Handy–Bessis bounds for the potential −0.5/r − 5r² + r⁶ (three dimensions, ℓ = 0)

A particle in three dimensions has H = ½p² + V(r), with V = −0.5/r − 5r² + r⁶ and ħ = m = 1. Its angular momentum is ℓ = 0. Bound the lowest level of this sector, E₀.

Bounds, including derived ones, are rounded outwards (lower ones down, upper ones up). Widths and widening factors come from the printed numbers.

The reduced radial function u obeys −0.5u″ + Uu = Eu, with U = V, and vanishes at the origin like r. The lowest state has no node, so μₜ = ∫rᵗ Gu dr, with G = r, are the moments of a positive measure. For a test function Gh, (H − E)Gh = GR with
  R = −0.5h″ − r⁻¹h′ + (r⁶ − 5r² − 0.5r⁻¹ − E)h.
At E = E₀, ∫GRu dr = 0. Taking h = rᵗ gives
  μₜ₊₆ − 5μₜ₊₂ − Eμₜ − 0.5μₜ₋₁ − 0.5t(t + 1)μₜ₋₂ = 0
With μ₀ = 1, in terms of E, μ₁, μ₋₁, μ₂, μ₃, μ₄ and μ₅,
  μ₆ = E + 0.5μ₋₁ + 5μ₂
  μ₇ = 0.5 + Eμ₁ + μ₋₁ + 5μ₃
  μ₈ = 3 + 0.5μ₁ + Eμ₂ + 5μ₄
  μ₉ = 6μ₁ + 0.5μ₂ + Eμ₃ + 5μ₅

Their Hankel matrix must be positive, also when weighted by r⁻¹. For instance,
  μ₄μ₆ − μ₅² = Eμ₄ + 5μ₂μ₄ + 0.5μ₄μ₋₁ − μ₅² ≥ 0
  μ₅μ₇ − μ₆² = −E² − 10Eμ₂ + 0.5μ₅ − Eμ₋₁ + Eμ₁μ₅ − 25μ₂² − 5μ₂μ₋₁ + 5μ₃μ₅ + μ₅μ₋₁ − 0.25μ₋₁² ≥ 0
Where that fails, some h has R > 0, which the integral above forbids at E₀. At E = −5,
  h = r² − 5r + 8
  h′ = 2r − 5
  h″ = 2
  R = r⁸ − 5r⁷ + 8r⁶ − 5r⁴ + 25r³ − 35r² − 25.5r + 39.5 + r⁻¹
R is positive for r > 0, with minimum 2.3 at r ≈ 1.16. As h > 0 too, the local energy E + R/h exceeds E, and E₀ > −5 (Barta).
At E = 1,
  h = r⁴ − 6r³ + 10r² + r − 9
  h′ = 4r³ − 18r² + 20r + 1
  h″ = 12r² − 36r + 20
  R = r¹⁰ − 6r⁹ + 10r⁸ + r⁷ − 14r⁶ + 30r⁵ − 51r⁴ + 0.5r³ + 28r² + 30r − 21.5 + 3.5r⁻¹
R is positive for r > 0, with minimum 1.0 at r ≈ 1.52. Here h changes sign at r ≈ 1.55. Kept only where h < 0, so that hR < 0, the test function is a trial state of energy below E, so E₀ < 1.
The table has the best bounds found as more moments are used, each with an exactly checked h. Diagonalization guides the search for E. The interval's width is relative to the first excitation energy in this sector, E₁ − E₀ ≈ 5.34.

moments up to | matrix size | E₀ | width | seconds
r⁶ | 4 | none | — | 0.02
r⁸ | 5 | ≥ −4.0 | — | 0.04
r¹⁰ | 6 | [−2.6, −0.1] | 0.47 | 0.03
r¹² | 7 | [−2.6, −1.79] | 0.15 | 0.05
r¹⁴ | 8 | [−2.07, −1.80] | 0.051 | 0.05
r¹⁶ | 9 | [−2.06, −1.983] | 0.014 | 0.07
r²⁰ | 11 | [−2.0057, −2.0009] | 9.0×10⁻⁴ | 0.1
r²⁴ | 13 | [−2.00333, −2.00298] | 6.6×10⁻⁵ | 0.2
r²⁸ | 15 | [−2.0032034, −2.003183] | 3.8×10⁻⁶ | 0.3
r³² | 17 | [−2.00319940, −2.0031983] | 2.1×10⁻⁷ | 0.4

With moments up to r¹⁴: leaving out the matrix weighted by r⁻¹ widens the interval to [−2.6, −0.4], by a factor of 8.1. Any positive factor may multiply both the measure and the test function, which changes the recursion. With moments up to r¹⁴, and factors scaled to the diagonalized state's size:

factor | E₀ | width
exp(−0.7r) | [−2.13, −1.85] | 0.052
exp(−1.6r) | [−2.24, −1.91] | 0.062
exp(−4r) | [−2.13, −1.55] | 0.11
exp(−0.3r²) | [−2.10, −1.90] | 0.037
exp(−0.8r²) | [−2.11, −1.969] | 0.026
exp(−2r²) | [−2.10, −1.954] | 0.027

With the factor exp(−0.8r²),
  R = −0.5h″ + (1.6r − r⁻¹)h′ + (r⁶ − 6.28r² + 2.4 − 0.5r⁻¹ − E)h
  μₜ₊₆ − 6.28μₜ₊₂ + [0.8(2t + 3) − E]μₜ − 0.5μₜ₋₁ − 0.5t(t + 1)μₜ₋₂ = 0
At E = −2.15,
  h = r⁶ − 4.5r⁵ + 7.2r⁴ − 5.8r³ + 3.3r² − 0.9r + 0.68
  h′ = 6r⁵ − 22.5r⁴ + 28.8r³ − 17.4r² + 6.6r − 0.9
  h″ = 30r⁴ − 90r³ + 86.4r² − 34.8r + 6.6
  R = r¹² − 4.5r¹¹ + 7.2r¹⁰ − 5.8r⁹ − 2.98r⁸ + 27.36r⁷ − 30.386r⁶ − 20.551r⁵ + 39.366r⁴ + 15.322r³ − 47.7954r² + 27.615r − 6.356 + 0.56r⁻¹
R is positive for r > 0, with minimum 0.0079 at r ≈ 0.680. Also h > 0, so E₀ > −2.15.
At E = −1.95,
  h = r⁸ − 7r⁷ + 19r⁶ − 26r⁵ + 20.4r⁴ − 9.4r³ + 1.42r² − 0.02r − 0.87
  h′ = 8r⁷ − 49r⁶ + 114r⁵ − 130r⁴ + 81.6r³ − 28.2r² + 2.84r − 0.02
  h″ = 56r⁶ − 294r⁵ + 570r⁴ − 520r³ + 244.8r² − 56.4r + 2.84
  R = r¹⁴ − 7r¹³ + 19r¹² − 26r¹¹ + 14.12r¹⁰ + 34.56r⁹ − 100.75r⁸ + 53.91r⁷ + 103.568r⁶ − 75.568r⁵ − 175.6176r⁴ + 293.9156r³ − 183.1154r² + 55.571r − 8.0345 + 0.455r⁻¹
R is positive for r > 0, with minimum 0.0022 at r ≈ 0.507. Here h changes sign at r ≈ 2.02, so E₀ < −1.95.

moments up to | E₀ with this factor | width | seconds
r⁶ | none | — | 0.02
r⁸ | [−3.5, 0.1] | 0.67 | 0.04
r¹⁰ | [−2.9, −1.2] | 0.32 | 0.05
r¹² | [−2.11, −1.59] | 0.097 | 0.05
r¹⁴ | [−2.11, −1.969] | 0.026 | 0.07
r¹⁶ | [−2.018, −1.981] | 0.0069 | 0.07
r²⁰ | [−2.0050, −2.0025] | 4.7×10⁻⁴ | 0.1
r²⁴ | [−2.00331, −2.003172] | 2.6×10⁻⁵ | 0.2
r²⁸ | [−2.0032022, −2.0031959] | 1.2×10⁻⁶ | 0.2
r³² | [−2.00319926, −2.00319891] | 6.6×10⁻⁸ | 0.3

E₀ is concave in the coefficient of r⁻¹ in V, with slope ⟨r⁻¹⟩. The same method gives E₀ ≥ −2.2546987 at −0.7 and E₀ ≥ −1.7575711 at −0.3. The chords to E₀ ≤ −2.00319891 at −0.5 put ⟨r⁻¹⟩ in [1.228, 1.258], and diagonalization gives 1.242.

Perturbation theory about the Coulomb potential −4/r, whose lowest state is r exp(−4r), multiplies that state by 1 + h₁ + h₂ + …, with
  h₁ = (1505280r + 123375r² + 164500r³ − 17640r⁴ − 18816r⁵ − 17920r⁶ − 15360r⁷)/430080
Its partial sums, of the terms as rounded, compare with the best bounds on E₀ as follows.

order | energy term | sum | (sum − nearer bound)/(E₁ − E₀)
0 and 1 | 21051/4096 ≈ 5.139 | 5.139 | 1.3
2 | ≈ −7.484 | −2.345 | −0.064
3 | ≈ −0.645 | −2.990 | −0.18
4 | ≈ −134.332 | −137.322 | −25

Let E* be the lowest level for ℓ = 1. With test functions r² exp(−0.8r²) h,
  R = −0.5h″ + (1.6r − 2r⁻¹)h′ + (r⁶ − 6.28r² + 4 − 0.5r⁻¹ − E)h
  μₜ₊₆ − 6.28μₜ₊₂ + [0.8(2t + 5) − E]μₜ − 0.5μₜ₋₁ − 0.5t(t + 3)μₜ₋₂ = 0
  μ₆ = −4 + E + 0.5μ₋₁ + 6.28μ₂
  μ₇ = 0.5 − 5.6μ₁ + Eμ₁ + 2μ₋₁ + 6.28μ₃
  μ₈ = 5 + 0.5μ₁ − 7.2μ₂ + Eμ₂ + 6.28μ₄
At E = −0.8,
  h = r⁶ + 20r⁵ − 90r⁴ + 100r³ − 8r² − 26.8r + 31.7
  h′ = 6r⁵ + 100r⁴ − 360r³ + 300r² − 16r − 26.8
  h″ = 30r⁴ + 400r³ − 1080r² + 600r − 16
  R = r¹² + 20r¹¹ − 90r¹⁰ + 100r⁹ − 14.28r⁸ − 152.4r⁷ + 611.3r⁶ − 372.5r⁵ − 994.76r⁴ + 773.304r³ + 946.924r² − 1067.52r + 205.56 + 37.75r⁻¹
R is positive for r > 0, with minimum 0.16 at r ≈ 1.23. Also h > 0, so E* > −0.8.
At E = −0.3,
  h = r⁶ − 7.7r⁵ + 22r⁴ − 29.1r³ + 19.3r² − 6.89r + 0.05
  h′ = 6r⁵ − 38.5r⁴ + 88r³ − 87.3r² + 38.6r − 6.89
  h″ = 30r⁴ − 154r³ + 264r² − 174.6r + 38.6
  R = r¹² − 7.7r¹¹ + 22r¹⁰ − 29.1r⁹ + 13.02r⁸ + 41.466r⁷ − 124.21r⁶ + 87.538r⁵ + 91.046r⁴ − 78.5408r³ − 149.014r² + 211.599r − 92.84 + 13.755r⁻¹
R is positive for r > 0, with minimum 0.0070 at r ≈ 1.53. Here h changes sign at r ≈ 0.00741 and 1.83, so E* < −0.3.
Moments up to r³² put E* in [−0.56899267, −0.56899245], and E* − E₀ in [1.43420624, 1.43420681].